Ternary alloy on the pyrochlore lattice: how to share the energy among clusters

The infinite pyrochlore lattice has sites (0,0,0), (1,1,0), (1,0,1), (0,1,1), repeated with periods (2,2,0), (2,0,2) and (0,2,2), with metric R² = x² + y² + z². Each site holds an atom X, Y or Z. An X or Y has the energy −μ, and a pair of them has V, labelled by its symmetry class and species. Z has no energy.

class | R² | example | pairs per site
1 | 2 | (0,0,0) to (1,1,0) | 3
2 | 6 | (0,0,0) to (2,−1,1) | 6

Bound the ground-state energy per site, E₀, for (V₁_XX, V₁_YY, V₁_XY, V₂_XX, V₂_YY, V₂_XY, μ_X, μ_Y) = (6, 2, −2, 2, 1, 1, 17, 3), (−3, 1, 2, 1, −2, −3, 2, 8) and (8, −1, 2, −1, 1, 2, 13, 6).

With θ and P the fractions of sites and of ordered pairs that hold those species, the energy per site is E = 3V₁_XX P₁_XX + 3V₁_YY P₁_YY + 6V₁_XY P₁_XY + 6V₂_XX P₂_XX + 6V₂_YY P₂_YY + 12V₂_XY P₂_XY − μ_X θ_X − μ_Y θ_Y. If a cluster's energy ε averages to E over its symmetry images, then E₀ ≥ min ε. Equal shares divide each coefficient by the number of such terms in the cluster. Optimized shares, from a linear program, move weight between terms that are congruent under the lattice's symmetries. Consistent marginals also allow differences of congruent products that are not in H, which average to zero too. Every bound is checked exactly on all states. The clusters need not be nested, and a site's letter also stands for its value.

sites | cluster | terms in θ_X, θ_Y, P₁_XX, P₁_YY, P₁_XY, P₂_XX, P₂_YY, P₂_XY | states up to symmetry
4 | a (−1,−1,0), b (2,2,0), c (1,0,1), d (0,1,1) | 4, 4, 1, 1, 2, 4, 4, 8 | 36
6 | a (1,1,0), b (2,2,0), c (1,0,1), d (3,2,1), e (2,0,2), f (3,1,2) | 6, 6, 6, 6, 12, 6, 6, 12 | 92
7 | a (2,1,−1), b (1,2,−1), c (0,0,0), d (1,1,0), e (2,2,0), f (1,0,1), g (0,1,1) | 7, 7, 12, 12, 24, 6, 6, 12 | 276
8 | a (−1,−1,0), b (0,0,0), c (1,1,0), d (2,2,0), e (2,−1,1), f (1,0,1), g (0,1,1), k (−1,2,1) | 8, 8, 10, 10, 20, 8, 8, 16 | 1035

The 4-site cluster can be checked by hand. The table below lists its states up to symmetry, with their sums of the terms in θ_X, θ_Y, P₁_XX, P₁_YY, P₁_XY, P₂_XX, P₂_YY, P₂_XY, and their energies.
For (6, 2, −2, 2, 1, 1, 17, 3), equal shares for (θ_X, θ_Y, P₁_XX, P₁_YY, P₁_XY, P₂_XX, P₂_YY, P₂_XY) are (−17/4, −3/4, 18, 6, −6, 3, 3/2, 3/2), which gives ε₁ ≥ −11. Adding (5/2)(cʸ + dʸ) − (5/2)(aʸ + bʸ) − (1/4)(aˣcʸ + aˣdʸ + bˣcʸ + bˣdʸ) + (1/4)(aʸcˣ + aʸdˣ + bʸcˣ + bʸdˣ) (aˣ is 1 if a holds X, and otherwise 0), which averages to 0, gives ε₁′ ≥ −17/2.
For (−3, 1, 2, 1, −2, −3, 2, 8), equal shares are (−1/2, −2, −9, 3, 6, 3/2, −3, −9/2), which gives ε₂ ≥ −32. Adding −3(cʸ + dʸ) + 3(aʸ + bʸ), which averages to 0, gives ε₂′ ≥ −26.
For (8, −1, 2, −1, 1, 2, 13, 6), equal shares are (−13/4, −3/2, 24, −3, 6, −3/2, 3/2, 3), which gives ε₃ ≥ −51/4. Adding −(19/4)(cˣ + dˣ) + (19/4)(aˣ + bˣ), which averages to 0, gives ε₃′ ≥ −8.

abcd | sums of its terms | 4ε₁ | 4ε₁′ | 2ε₂ | 2ε₂′ | 4ε₃ | 2ε₃′
ZZZZ | 0, 0, 0, 0, 0, 0, 0, 0 | 0 | 0 | 0 | 0 | 0 | 0
ZZZX | 1, 0, 0, 0, 0, 0, 0, 0 | −17 | −17 | −1 | −1 | −13 | −16
ZZZY | 0, 1, 0, 0, 0, 0, 0, 0 | −3 | 7 | −4 | −10 | −6 | −3
ZZXX | 2, 0, 1, 0, 0, 0, 0, 0 | 38 | 38 | −20 | −20 | 70 | 16
ZZXY | 1, 1, 0, 0, 1, 0, 0, 0 | −44 | −34 | 7 | 1 | 5 | −7
ZZYY | 0, 2, 0, 1, 0, 0, 0, 0 | 18 | 38 | −2 | −14 | −24 | −12
ZXZZ | 1, 0, 0, 0, 0, 0, 0, 0 | −17 | −17 | −1 | −1 | −13 | 3
ZXZX | 2, 0, 0, 0, 0, 1, 0, 0 | −22 | −22 | 1 | 1 | −32 | −16
ZXZY | 1, 1, 0, 0, 0, 0, 0, 1 | −14 | −5 | −14 | −20 | −7 | 6
ZXXX | 3, 0, 1, 0, 0, 2, 0, 0 | 45 | 45 | −15 | −15 | 45 | 13
ZXXY | 2, 1, 0, 0, 1, 1, 0, 1 | −43 | −34 | 0 | −6 | −2 | −1
ZXYY | 1, 2, 0, 1, 0, 0, 0, 2 | 13 | 31 | −21 | −33 | −13 | 3
ZYZZ | 0, 1, 0, 0, 0, 0, 0, 0 | −3 | −13 | −4 | 2 | −6 | −3
ZYZX | 1, 1, 0, 0, 0, 0, 0, 1 | −14 | −23 | −14 | −8 | −7 | −13
ZYZY | 0, 2, 0, 0, 0, 0, 1, 0 | 0 | 0 | −14 | −14 | −6 | −3
ZYXX | 2, 1, 1, 0, 0, 0, 0, 2 | 47 | 39 | −42 | −36 | 88 | 25
ZYXY | 1, 2, 0, 0, 1, 0, 1, 1 | −35 | −34 | −12 | −12 | 17 | −1
ZYYY | 0, 3, 0, 1, 0, 0, 2, 0 | 27 | 37 | −18 | −24 | −18 | −9
XXZZ | 2, 0, 0, 0, 0, 0, 0, 0 | −34 | −34 | −2 | −2 | −26 | 6
XXZX | 3, 0, 0, 0, 0, 2, 0, 0 | −27 | −27 | 3 | 3 | −51 | −16
XXZY | 2, 1, 0, 0, 0, 0, 0, 2 | −25 | −17 | −24 | −30 | −8 | 15
XXXX | 4, 0, 1, 0, 0, 4, 0, 0 | 52 | 52 | −10 | −10 | 20 | 10
XXXY | 3, 1, 0, 0, 1, 2, 0, 2 | −42 | −34 | −7 | −13 | −9 | 5
XXYY | 2, 2, 0, 1, 0, 0, 0, 4 | 8 | 24 | −40 | −52 | −2 | 18
XYZZ | 1, 1, 0, 0, 0, 0, 0, 0 | −20 | −30 | −5 | 1 | −19 | 0
XYZX | 2, 1, 0, 0, 0, 1, 0, 1 | −19 | −28 | −12 | −6 | −26 | −13
XYZY | 1, 2, 0, 0, 0, 0, 1, 1 | −11 | −12 | −24 | −24 | −7 | 6
XYXX | 3, 1, 1, 0, 0, 2, 0, 2 | 54 | 46 | −37 | −31 | 63 | 22
XYXY | 2, 2, 0, 0, 1, 1, 1, 2 | −34 | −34 | −19 | −19 | 10 | 5
XYYY | 1, 3, 0, 1, 0, 0, 2, 2 | 22 | 30 | −37 | −43 | −7 | 6
YYZZ | 0, 2, 0, 0, 0, 0, 0, 0 | −6 | −26 | −8 | 4 | −12 | −6
YYZX | 1, 2, 0, 0, 0, 0, 0, 2 | −11 | −29 | −27 | −15 | −1 | −10
YYZY | 0, 3, 0, 0, 0, 0, 2, 0 | 3 | −7 | −24 | −18 | −6 | −3
YYXX | 2, 2, 1, 0, 0, 0, 0, 4 | 56 | 40 | −64 | −52 | 106 | 34
YYXY | 1, 3, 0, 0, 1, 0, 2, 2 | −26 | −34 | −31 | −25 | 29 | 5
YYYY | 0, 4, 0, 1, 0, 0, 4, 0 | 36 | 36 | −34 | −34 | −12 | −6

For (6, 2, −2, 2, 1, 1, 17, 3), take species Y at (1,0,1); species X at (0,0,0); otherwise species Z, with periods (2,2,0), (2,0,2), (0,2,2) (4-site cell). Its moments (θ_X, θ_Y, P₁_XX, P₁_YY, P₁_XY, P₂_XX, P₂_YY, P₂_XY) are (1/4, 1/4, 0, 0, 1/12, 0, 0, 1/12), so E₀ ≤ −5. The table gives a lowest state of each cluster under equal shares, and its lower bounds. Gaps, in brackets, are relative to the ordering energy (a uniformly random configuration’s energy minus this one’s), −2 + 5 = 3. An entry “same” repeats the bound to its left.

sites | lowest state | equal | optimized | marginals
4 | ZZXY | −11 (200%) | −17/2 (117%) | same
6 | XYYXXY | −7 (67%) | same | same
7 | ZZXYXZZ | −44/7 (43%) | −51/10 (3.3%) | same
8 | XZZXXZZX | −17/2 (117%) | −21/4 (8.3%) | −113/22 (4.5%)

So −51/10 ≤ E₀ ≤ −5. On 4 sites equal shares pick ZZXY, which, averaged over the cluster's symmetries, gives ⟨aʸ⟩ = 0 but ⟨cʸ⟩ = 1/2, although these are congruent. On 8 sites optimized shares still allow ZZZZXYXY (1/4), ZXXZZYYZ (1/12), ZXYZZXYZ (1/6), XZXXYZYY (1/6) and XZXYXYZY (1/3), which give ⟨aˣbˣfʸ⟩ = 1/48 but ⟨aʸbˣfˣ⟩ = 0.

For (−3, 1, 2, 1, −2, −3, 2, 8), take species X at (0,0,0), (3,3,0), (3,0,3), (0,3,3); otherwise species Y, with periods (4,0,0), (0,4,0), (0,0,4) (16-site cell). Its moments are (1/4, 3/4, 1/8, 5/8, 1/8, 0, 1/2, 1/4), so E₀ ≤ −77/4. Gaps, in brackets, are relative to the ordering energy, −22/3 + 77/4 = 143/12. Consistent marginals gain nothing over optimized shares on these clusters.

sites | lowest state | equal | optimized
4 | YYXX | −32 (107%) | −26 (57%)
6 | XXYYYY | −20 (6.3%) | same
7 | XXYXXYY | −695/28 (47%) | −103/5 (11%)
8 | YXXYYXXY | −26 (57%) | −103/5 (11%)

So −20 ≤ E₀ ≤ −77/4.

For (8, −1, 2, −1, 1, 2, 13, 6), take species X where 2x + y ≡ 0, 3 mod 4; otherwise species Z (8-site cell). Its moments are (1/2, 0, 1/6, 0, 0, 1/3, 0, 0), so E₀ ≤ −9/2. Gaps, in brackets, are relative to the ordering energy, 9/2.

sites | lowest state | equal | optimized | marginals
4 | XXZX | −51/4 (183%) | −8 (78%) | same
6 | ZXXZZX | −19/2 (111%) | same | same
7 | ZXZZXXX | −45/7 (43%) | −9/2 | same
8 | XZZXXZXY | −163/20 (81%) | −23/5 (2.2%) | −9/2

So E₀ = −9/2. On 4 sites equal shares pick XXZX, which gives ⟨aˣ⟩ = 1 but ⟨cˣ⟩ = 1/2. On 8 sites optimized shares still allow ZZZZYZXY (1/10), ZZXZXYYX (1/5), ZZYZZXYY (2/5) and XZZXYZXY (3/10), which give ⟨aˣcʸ⟩ = 1/10 but ⟨aʸcˣ⟩ = 1/5.

The linear programs for the two largest clusters took 0.1 s on 7 sites and 0.3 s on 8 sites.